Weighted clusters for the spin-1/2 J–Q model on the centred pyrochlore lattice, J = (1, 1), Q = 1

Spins 1/2 sit on the infinite centred pyrochlore lattice (an extra site inside every tetrahedron). Its 3D cell has six sites (A1 to A4, B1, B2), and A2(0,1,0) is A2 shifted by (0,1,0) cells. Each cell's 20 bonds form two symmetry classes:
class 1, J₁ = 1: A1–A2, A1–A2(0,1,0), A1–A3, A1–A3(1,0,0), A1–A4, A1–A4(0,0,−1), A2–A3, A2–A3(1,−1,0), A2–A4, A2–A4(0,−1,−1), A3–A4, A3–A4(−1,0,−1) (making a connected net)
class 2, J₂ = 1: A1–B1, A1–B2, A2–B1(0,−1,0), A2–B2, A3–B1(−1,0,0), A3–B2, A4–B1(0,0,1), A4–B2 (spokes, making a connected net)
H = Σ J Sᵢ·Sⱼ − Q Σ R counts each bond once, with Q = 1 and ħ = 1. Each cell has a term R on the rings A1–A2–A3–A4, A1–A2–A4–A3, A1–A2(0,1,0)–A3(1,0,0)–A4(0,0,−1), A1–A2(0,1,0)–A4(0,0,−1)–A3(1,0,0), A1–A3–A2–A4 and A1–A3(1,0,0)–A2(0,1,0)–A4(0,0,−1). On a ring 1–2–3–4, R = Π₁₂Π₃₄ + Π₁₄Π₂₃, with the singlet projector Πᵢⱼ = 1/4 − Sᵢ·Sⱼ. Bound the ground-state energy per site, e.

Bounds are rounded outwards (lower ones down, upper ones up), and a tiny safety margin can shift even round values. Unless stated otherwise, gaps and percentages come from the printed numbers.

Let c₁, c₂ be the means of ⟨S·S⟩ over each class and r that of ⟨R⟩ over the rings. Then e = 2c₁ + (4/3)c₂ − r. One bond has S·S = −3/4, 1/4 at total spin 0, 1, with levels −0.75, 0.25. R lies between 0 and 3/2. Term by term, e ≥ −(10/3) × 0.75 − 1.5 = −4.0000.

Any state bounds e from above. These repeat a unit along the given cell vectors, perhaps with commuting or disjoint gates on top, so that interval arithmetic can evaluate them on the infinite lattice.
optimized unit | repeated by | e ≤
six unentangled spins | (1,0,0) (0,1,0) (0,0,1) | −0.5209
one 16-site and one 8-site cluster | (1,1,1) (1,0,2) (1,−1,−1) | −0.8439
one 16-site and one 8-site cluster joined by four 4-site gates | (1,1,1) (1,0,2) (1,−1,−1) | −0.8454

For Anderson's cluster bound, spread one cell's total couplings, 12 for c₁, 8 for c₂ and −6 for r, over the matching terms in a cluster, to make an operator W. Averaged over its symmetry copies, ⟨W⟩ = 6e in the ground state, so e ≥ λ/6 for its lowest eigenvalue λ. The weights can be tuned, and other terms added with weights that cancel over equivalent places, since neither changes that average. These are six of 48 clusters tried with tuned weights, each the best trade-off of bound and simplicity in its size range, except III, picked as a weaker contrast:
I, a tetrahedron with three of its 13 neighbours: A1, A2, A4, B2, A3, A1(0,−1,0), A4(0,−1,−1)
II, A1 with its eight neighbours: A1, B1, B2, A2, A3, A4, A2(0,1,0), A3(1,0,0), A4(0,0,−1)
III, B1 with its four neighbours and four further sites: B1, A1, A2(0,1,0), A3(1,0,0), A4(0,0,−1), B2, B2(1,0,0), B2(0,1,0), B2(0,0,−1)
IV, A1 with its eight neighbours and one further site: A1, B1, A2(0,1,0), A3(1,0,0), A4(0,0,−1), B2, A2, A3, A4, B1(0,−1,0)
V, a triangle with its ten neighbours: A1, A2, B2, A3, A4, B1, B1(0,−1,0), A1(0,−1,0), A2(0,1,0), A3(1,0,0), A4(0,0,−1), A3(1,−1,0), A4(0,−1,−1)
VI, a triangle with its ten neighbours and two further sites: A1, A2, B2, A3, A4, B1, B1(0,−1,0), A1(0,−1,0), A2(0,1,0), A3(1,0,1), A4(−1,0,−1), A3(1,0,0), A4(0,0,−1), A3(1,−1,0), A4(0,−1,−1)

The table has certified lower bounds on e, with the number of free weights in brackets. The gap is from a row's best bound to the best trial state's energy, relative to 0.7204, that state's depth below the infinite-temperature energy −0.125.
cluster | sites | bonds by class | equal weights | tuned weights | added pair terms | added four-site terms | gap | seconds
I | 7 | 9+4 | −1.5001 | −1.2561 (7) | −1.2561 (8) | −1.2052 (32) | 50% | 0.2
II | 9 | 12+8 | −1.2326 | −1.0764 (2) | none free | −1.0603 (4) | 30% | 0.2
III | 9 | 6+8 | −1.5505 | −1.5001 (1) | none free | none free | 91% | 0.1
IV | 10 | 12+9 | −1.2651 | −1.0764 (14) | −1.0756 (23) | −1.0552 (211) | 29% | 6
V | 13 | 18+12 | −1.2270 | −1.0657 (11) | −1.0638 (17) | not run | 30% | 2
VI | 15 | 20+12 | −1.2579 | −1.0657 (12) | −1.0637 (26) | not run | 30% | 31
On IV, tuned weights close 45% of the gap from −1.2651, added pair terms 0.19% and added four-site terms 4.9%. The 7 sites of I beat the 9 of III by 0.2949.

Number the sites of V from 1 to 13. Each row's terms share its weight evenly.
for | terms | equal weight | mean in a ground state of that W | tuned weight
c₁ | 1–2 | 2/3 | −0.257 | 2.44
c₁ | 1–4, 1–5, 2–4, 2–5 | 8/3 | 0.000 | 3.34
c₁ | 1–9, 2–8 | 4/3 | −0.084 | 2.46
c₁ | 1–10, 1–11, 2–12, 2–13 | 8/3 | −0.292 | 4.92
c₁ | 4–5 | 2/3 | −0.750 | −0.71
c₁ | 8–12, 8–13, 9–10, 9–11 | 8/3 | −0.328 | −0.3
c₁ | 10–11, 12–13 | 4/3 | −0.095 | −0.15
c₂ | 1–3, 2–3 | 4/3 | −0.052 | 2.75
c₂ | 1–6, 2–7 | 4/3 | 0.026 | 1.49
c₂ | 3–4, 3–5 | 4/3 | 0.000 | 1.48
c₂ | 6–9, 7–8 | 4/3 | −0.008 | 0.76
c₂ | 6–10, 6–11, 7–12, 7–13 | 8/3 | −0.027 | 1.52
r | 1–2–4–5, 1–2–5–4, 1–4–2–5 | −2 | 0.507 | −3.2
r | 1–9–10–11, 1–9–11–10, 1–10–9–11, 8–2–12–13, 8–2–13–12, 8–12–2–13 | −4 | 0.918 | −2.8
Equal weights let c₁ be −0.750 on 4–5 but 0.000 on the equivalent 1–4. Tuning gives these two terms the weights −0.71 and 0.84, and both means become −0.178 in a mixture of the tuned W's lowest states. For total Sᶻ = 1/2, 3/2, 5/2, 7/2, 9/2, W's lowest levels are −6.3963, −6.3963, −6.3963, −5.9402, −5.4772, and no other sector goes below the least of them. With these rounded weights, interval Cholesky factorization proves W ≥ −6.3963, so e ≥ −1.0661. The table's −1.0657 comes from a separate certificate, with the weights tuned to seven decimals.

That optimum still tells apart operators that the lattice makes equivalent. Added terms equalize the sets (a), (b) and (c) in turn.
set | added terms | mean just before its turn | weight
(a) | S·S on 1–12, 1–13, 2–10, 2–11 | 0.023 | −0.369
(a) | S·S on 4–8, 4–9, 5–8, 5–9 | 0.046 | 0.184
(a) | S·S on 4–11, 4–13, 5–10, 5–12 | 0.046 | 0.185
(b) | S·S on 1–7, 2–6 | −0.005 | −0.266
(b) | S·S on 3–8, 3–9 | 0.025 | 0.127
(b) | S·S on 3–10, 3–11, 3–12, 3–13 | 0.016 | 0.253
(b) | S·S on 4–6, 4–7, 5–6, 5–7 | 0.029 | −0.114
(c) | S·S on 1–8, 2–9 | 0.028 | −0.185
(c) | S·S on 4–10, 4–12, 5–11, 5–13 | 0.048 | 0.185
The 14 earlier weights are now 2.316, 3.748, 2.465, 4.931, −0.587, −0.582, −0.291, 3.097, 1.315, 1.579, 0.67, 1.339, −3.141, −2.859. With this rounding, W ≥ −6.3828, so e ≥ −1.0638, a gain of 0.0023. With unrounded weights, the three steps bring 61%, 22% and 17% of the gain.

The best lower bound is the table's entry for IV with added four-site terms, whose certificate isn't printed. So −1.0552 ≤ e ≤ −0.8454, which is 0.3245 to 0.5343 below the unentangled state's −0.5209.
uncertified mean | optimum of cluster IV | best trial state | difference × coefficient in e
c₁ | −0.1803 | −0.1240 | 0.1126
c₂ | −0.0381 | −0.0454 | −0.0097
r | 0.6438 | 0.5370 | 0.1068
The last column adds up to 0.2097, which differs from cluster IV's gap of 0.2098 owing to rounding.

Retuning cluster V, without added terms, at other values of Q gives these bounds, beside its uncertified means:
Q | e ≥ | c₁ | c₂ | r
0.25 | −0.5936 | −0.17 | −0.09 | 0.57
0.5 | −0.7455 | −0.18 | −0.06 | 0.63
0.75 | −0.9043 | −0.18 | −0.05 | 0.64
1.25 | −1.2284 | −0.18 | −0.04 | 0.65
1.5 | −1.3920 | −0.18 | −0.04 | 0.66
2 | −1.7203 | −0.18 | −0.04 | 0.66
Used as a trial state at another Q, the original ground state has energy e + (−r)(Q − 1), which can't be below that row's bound. Since e ≤ −0.8454, Q = 2 gives r ≤ (−1.7203 + 0.8454)/(−1) ≤ 0.875 and Q = 0.25 gives r ≥ (−0.5936 + 0.8454)/0.75 ≥ 0.335.